A donor with mass ratio 0.25, m = 2, odd in z: a lower bound from the local energy, built term by term

An electron moves at distance r from a charge 1 fixed at the origin, and at distance ρ from the z axis. Its mass is 0.25 along z and 1 across, so throughout, the z terms of ∇² and of products of gradients are divided by 0.25. E is the lowest level with angular momentum 2 about the z axis that is odd in z. In the crystal's effective atomic units
  H = −∇²/2 + V, with V = −1/r.
A large variational calculation gives E ≈ −0.0179446 (computed), and the continuum for this symmetry starts at 0. The task is to prove a lower bound without a basis set.

The configurations are 0 ≤ ρ ≤ r. The lowest state is unique and has no nodes beyond those that its symmetry forces, so it is χ times a function of r and ρ, where χ = (x + iy)²z. As ∇²χ = 0, ∇²(χf) = χΔf, where Δf = ∇²f + 2∇χ·∇f/χ. Then
  |∇r|² = 4 − 3ρ²/r², |∇ρ|² = 1, ∇r·∇ρ = ρ/r, Δr = 14/r + 3ρ²/r³, Δρ = 5/ρ.

The local energy of φ = χ exp(−S) is
  W = Hφ/φ = V + ΔS/2 − |∇S|²/2.
For any state ψ of this form, integration by parts gives ⟨ψ|H − W|ψ⟩ = ∫|∇ψ − ψ∇φ/φ|²/2 ≥ 0, so E ≥ inf W (Barta's inequality). Here S must be finite inside the region. It may have cusps, but no kink across a surface, which would add a delta function to W. W is concave in the coefficients of S, so optimizing them is a convex problem with one constraint for each configuration, and only a few constraints are active. Adding a multiple of f to S changes W at the rate Δf/2 − ∇S·∇f. It can raise the best bound by at most its coefficient times the sum of these rates, weighted by the active constraints' Lagrange multipliers. Limits are for ε → 0⁺. Where W diverges, the constraint is that its leading coefficient is not negative, and the rates are those of that coefficient. The rates use the printed coefficients. Multipliers and optimized values are only computed. The multipliers add up to 1, apart from those where W diverges, and negligible ones are left out. “Proved” means that W ≥ the bound, with its denominators cleared, was verified rigorously for all configurations by Bernstein subdivision. Proved bounds are rounded down, and the gaps and their percentages come from the bounds and E as printed.

Start with S = αr, for which
  W = (7α − 1)/r + 3αρ²/(2r³) − 2α² + 3α²ρ²/(2r²).
With α = 0.143, E ≥ −0.041 is proved, which leaves a gap of 0.023 to the computed E.
At the optimum, the active constraints are:
  (1) r = 20, ρ = 0 (along the axis): W = −2α² + 7α/20 − 1/20, multiplier 1
  (2) r = ε, ρ = 0 (at the origin, along the axis): εW → 7α − 1, multiplier 0.032
Constraint (1) lies on ρ = 0, where
  W = (7α − 1)/r − 2α².

Each new term comes from a scan of simple ones, with constants sized from the variational wave function. Every candidate in turn is added, with all the coefficients roughly optimized, and one is picked by how much of the gap it closes, with a penalty for a long Δf. The other candidates shown are sampled afterwards, favouring those that gain, but leaving out any that beat it or nearly tie. Pairs of the candidates shown are tried too, though some may be skipped. A pair is kept only if it looks clearly better than those tried that include the term picked and have no tiny coefficient. The search also tries dropping a term that it added earlier, or changing any constant in it. These tries are reported only when they are adopted.

Round 1. About 60 candidates are tried for a term βf, including these:
  f = ρ, Δf = 5/ρ. It makes εW → 5β/2 at r = 20 + ε, ρ = ε, so β ≥ 0.
  f = ln(50 + ρ), Δf = 5/(ρ(50 + ρ)) − 1/(50 + ρ)². It makes εW → β/20 at r = 20 + ε, ρ = ε, so β ≥ 0.
  f = ρ², Δf = 12. It makes ε²W → −2β² at r = 1/ε, ρ = 1/ε, so β = 0.
  f = ρ²/(300 + r²), Δf = 12/(300 + r²) − 44ρ²/(300 + r²)² + 32r²ρ²/(300 + r²)³ − 24ρ⁴/(300 + r²)³.
With all the coefficients optimized again:
  f | rates at (1), (2) | weighted sum | best β | bound
  ρ | +∞, +∞ | +∞ | 0.088 | −0.0221
  ln(50 + ρ) | +∞, +∞ | +∞ | 5.2 | −0.0198
  ρ²/(300 + r²) | 0.0086, 0 | 0.0086 | no gain (meaning under about 1% of what is left to gain)
Keep ln(50 + ρ), so that S = αr + β ln(50 + ρ).
With β = 5 and α = 0.093, E ≥ −0.0198 is proved, which leaves a gap of 0.0019.
At the optimum, the active constraint is:
  (1) r = 25.6, ρ = 17 (at 42° to the axis): multiplier 1

Round 2. About 60 candidates are tried for a term γf, including these:
  f = ρ³/(30 + r)², Δf = 21ρ/(30 + r)² − 40ρ³/(r(30 + r)³) − 6ρ⁵/(r³(30 + r)³) − 18ρ⁵/(r²(30 + r)⁴) + 24ρ³/(30 + r)⁴.
  f = ρ³/(100 + r)², Δf = 21ρ/(100 + r)² − 40ρ³/(r(100 + r)³) − 6ρ⁵/(r³(100 + r)³) − 18ρ⁵/(r²(100 + r)⁴) + 24ρ³/(100 + r)⁴.
  f = ρ⁴/(10 + r)³, Δf = 32ρ²/(10 + r)³ − 66ρ⁴/(r(10 + r)⁴) − 9ρ⁶/(r³(10 + r)⁴) − 36ρ⁶/(r²(10 + r)⁵) + 48ρ⁴/(10 + r)⁵.
  f = ρ⁴/(r³(100 + r)), Δf = 32ρ²/(r³(100 + r)) − 18ρ⁴/(r⁵(100 + r)) − 45ρ⁶/(r⁷(100 + r)) + 2ρ⁴/(r⁴(100 + r)²) − 21ρ⁶/(r⁶(100 + r)²) + 8ρ⁴/(r³(100 + r)³) − 6ρ⁶/(r⁵(100 + r)³).
With all the coefficients optimized again:
  f | rate at (1) | best γ | bound
  ρ³/(30 + r)² | 0.017 | 0.059 | −0.01885
  ρ³/(100 + r)² | 0.0034 | 0.096 | −0.01947
  ρ⁴/(10 + r)³ | 0.042 | 0.021 | −0.01896
  ρ⁴/(r³(100 + r)) | 0.0012 | 0.19 | −0.01957
Keep ρ³/(30 + r)², so that S = αr + β ln(50 + ρ) + γρ³/(30 + r)².
With γ = 0.059, β = 4 and α = 0.0964, E ≥ −0.01887 is proved, which leaves a gap of 0.00093.
At the optimum, the active constraints are:
  (1) r = 24.7, ρ = 16.1 (at 41° to the axis): multiplier 0.8995
  (2) r = 60, ρ = 60 (perpendicular to the axis): multiplier 0.1
  (3) r = 370, ρ = 70 (at 11° to the axis): multiplier 0.0005
Constraint (2) lies on r = ρ, where
  W = (17α − 2)/(2ρ) + 21γρ/(2(30 + ρ)²) − 23γρ²/(30 + ρ)³ + 3γρ³/(30 + ρ)⁴ + 5β/(2ρ(50 + ρ)) − β/(2(50 + ρ)²) − (α + 3γρ²/(30 + ρ)² − 2γρ³/(30 + ρ)³ + β/(50 + ρ))²/2.

Round 3. About 60 candidates are tried for a term δf, including these:
  f = ρ⁴/(30 + r)², Δf = 32ρ²/(30 + r)² − 44ρ⁴/(r(30 + r)³) − 6ρ⁶/(r³(30 + r)³) − 18ρ⁶/(r²(30 + r)⁴) + 24ρ⁴/(30 + r)⁴. It makes ε²W → −2δ² at r = 1/ε, ρ = 1/ε, so δ = 0.
  f = ρ²/(300 + r²).
  f = ρ⁴/(30 + r)³, Δf = 32ρ²/(30 + r)³ − 66ρ⁴/(r(30 + r)⁴) − 9ρ⁶/(r³(30 + r)⁴) − 36ρ⁶/(r²(30 + r)⁵) + 48ρ⁴/(30 + r)⁵.
  f = r²ρ²/(1000 + r²), Δf = 12r²/(1000 + r²) + 44ρ²/(1000 + r²) − 76r²ρ²/(1000 + r²)² + 24ρ⁴/(1000 + r²)² + 32r⁴ρ²/(1000 + r²)³ − 24r²ρ⁴/(1000 + r²)³. It makes ε²W → −2δ² at r = 1/ε, ρ = 1/ε, so δ = 0.
  f = ρ⁴/(r³(100 + r)).
  f = ρ⁴/r², Δf = 32ρ²/r² − 20ρ⁴/r⁴ − 24ρ⁶/r⁶. It makes ε²W → −2δ² at r = 1/ε, ρ = 1/ε, so δ = 0.
With all the coefficients optimized again:
  f | rates at (1), (2), (3) | weighted sum | best δ | bound
  ρ²/(300 + r²) | 0.0019, −0.0032, 0.000057 | 0.0014 | 0.090 | −0.01879
  ρ⁴/(30 + r)³ | 0.0099, −0.14, 0.0010 | −0.0051 | −0.067 | −0.01863
  ρ⁴/(r³(100 + r)) | 0.0013, −0.0027, 0.0000039 | 0.00090 | 0.14 | −0.01874
Keep ρ⁴/(30 + r)³, so that S = αr + β ln(50 + ρ) + γρ³/(30 + r)² + δρ⁴/(30 + r)³.
With δ = −0.07, γ = 0.115, β = 3.85 and α = 0.0961, E ≥ −0.01864 is proved, which leaves a gap of 0.00070.
At the optimum, the active constraints are:
  (1) r = 26.5, ρ = 18.7 (at 45° to the axis): multiplier 0.75
  (2) r = 590, ρ = 90 (at 9° to the axis): multiplier 0.16
  (3) r = 37, ρ = 37 (perpendicular to the axis): multiplier 0.07
  (4) r = 2.4, ρ = 2 (at 56° to the axis): multiplier 0.02

Round 4. About 55 candidates are tried for a term ηf, including these:
  f = ρ²/(r(30 + r)), Δf = 12/(r(30 + r)) − 10ρ²/(r³(30 + r)) − 9ρ⁴/(r⁵(30 + r)) − 10ρ²/(r²(30 + r)²) − 9ρ⁴/(r⁴(30 + r)²) + 8ρ²/(r(30 + r)³) − 6ρ⁴/(r³(30 + r)³).
  f = r²/(100 + r), Δf = 36/(100 + r) − 30r/(100 + r)² + 9ρ²/(r(100 + r)²) + 8r²/(100 + r)³ − 6ρ²/(100 + r)³.
  f = ρ²/(100 + r), Δf = 12/(100 + r) − 18ρ²/(r(100 + r)²) − 3ρ⁴/(r³(100 + r)²) − 6ρ⁴/(r²(100 + r)³) + 8ρ²/(100 + r)³.
  f = ln(100 + r), Δf = 14/(r(100 + r)) + 3ρ²/(r³(100 + r)) − 4/(100 + r)² + 3ρ²/(r²(100 + r)²).
  f = ln(30 + r), Δf = 14/(r(30 + r)) + 3ρ²/(r³(30 + r)) − 4/(30 + r)² + 3ρ²/(r²(30 + r)²).
  f = ln(10 + ρ), Δf = 5/(ρ(10 + ρ)) − 1/(10 + ρ)².
With all the coefficients optimized again:
  f | rates at (1), (2), (3), (4) | weighted sum | best η | bound
  ρ²/(r(30 + r)) | 0.00067, 0.000020, −0.0046, −0.0030 | 0.00012 | no gain
  r²/(100 + r) | 0.015, −0.36, 0.027, 0.16 | −0.041 | −0.011 | −0.01844
  ρ²/(100 + r) | 0.0025, 0.0024, −0.060, 0.051 | −0.00092 | no gain
  ln(100 + r) | −0.000023, −0.00054, 0.00034, 0.030 | 0.00052 | 1.8 | −0.01846
  ln(30 + r) | −0.00027, −0.00060, 0.00064, 0.095 | 0.0016 | 0.29 | −0.01842
  ln(10 + ρ) | −0.0011, −0.00026, −0.0026, 0.088 | 0.00071 | 0.21 | −0.01859
Keep ln(30 + r), so that S = αr + β ln(50 + ρ) + γρ³/(30 + r)² + δρ⁴/(30 + r)³ + η ln(30 + r).
With η = 0.3, δ = −0.14, γ = 0.177, β = 2.79 and α = 0.0952, E ≥ −0.01843 is proved, which leaves a gap of 0.00049.
At the optimum, the active constraints are:
  (1) r = 27.8, ρ = 17.3 (at 38° to the axis): multiplier 0.64
  (2) r = 38.2, ρ = 32.3 (at 58° to the axis): multiplier 0.32
  (3) r = 6, ρ = 4 (at 42° to the axis): multiplier 0.04

Round 5. About 50 candidates are tried for a term ζf, including these:
  f = ρ⁴/(10 + r)³.
  f = ρ⁴/(30 + r)². It makes ε²W → −2ζ² at r = 1/ε, ρ = 1/ε, so ζ = 0.
  f = rρ²/(1000 + r²), Δf = 12r/(1000 + r²) + 18ρ²/(r(1000 + r²)) + 3ρ⁴/(r³(1000 + r²)) − 60rρ²/(1000 + r²)² + 12ρ⁴/(r(1000 + r²)²) + 32r³ρ²/(1000 + r²)³ − 24rρ⁴/(1000 + r²)³.
  f = ρ²/(r(30 + r)).
  f = ρ⁴/(3000 + r²), Δf = 32ρ²/(3000 + r²) − 52ρ⁴/(3000 + r²)² + 32r²ρ⁴/(3000 + r²)³ − 24ρ⁶/(3000 + r²)³. It makes ε²W → −2ζ² at r = 1/ε, ρ = 1/ε, so ζ = 0.
  f = ρ⁴/(1000 + r²), Δf = 32ρ²/(1000 + r²) − 52ρ⁴/(1000 + r²)² + 32r²ρ⁴/(1000 + r²)³ − 24ρ⁶/(1000 + r²)³. It makes ε²W → −2ζ² at r = 1/ε, ρ = 1/ε, so ζ = 0.
With all the coefficients optimized again:
  f | rates at (1), (2), (3) | weighted sum | best ζ | bound
  ρ⁴/(10 + r)³ | 0.044, −0.052, 0.039 | 0.013 | 0.010 | −0.01834
  rρ²/(1000 + r²) | 0.013, −0.081, 0.047 | −0.016 | −0.018 | −0.01828
  ρ²/(r(30 + r)) | 0.0017, −0.0013, 0.011 | 0.0011 | 0.32 | −0.01818
Keep ρ²/(r(30 + r)), so that S = αr + β ln(50 + ρ) + γρ³/(30 + r)² + δρ⁴/(30 + r)³ + η ln(30 + r) + ζρ²/(r(30 + r)).
With ζ = 0.32, η = 0.46, δ = −0.206, γ = 0.209, β = 2.03 and α = 0.095, E ≥ −0.0182 is proved, which leaves a gap of 0.00026.

In all, S = 0.095r + 2.03 ln(50 + ρ) + 0.209ρ³/(30 + r)² − 0.206ρ⁴/(30 + r)³ + 0.46 ln(30 + r) + 0.32ρ²/(r(30 + r))
gives E ≥ −0.0182. The gap is 1.1% of the first one, and 1.4% of the binding energy. Optimized, all the terms give −0.01818, and leaving out one that was added earlier would give:
  without ln(50 + ρ): −0.0277
  without ρ³/(30 + r)²: −0.01888
  without ρ⁴/(30 + r)³: −0.01860
  without ln(30 + r): −0.01863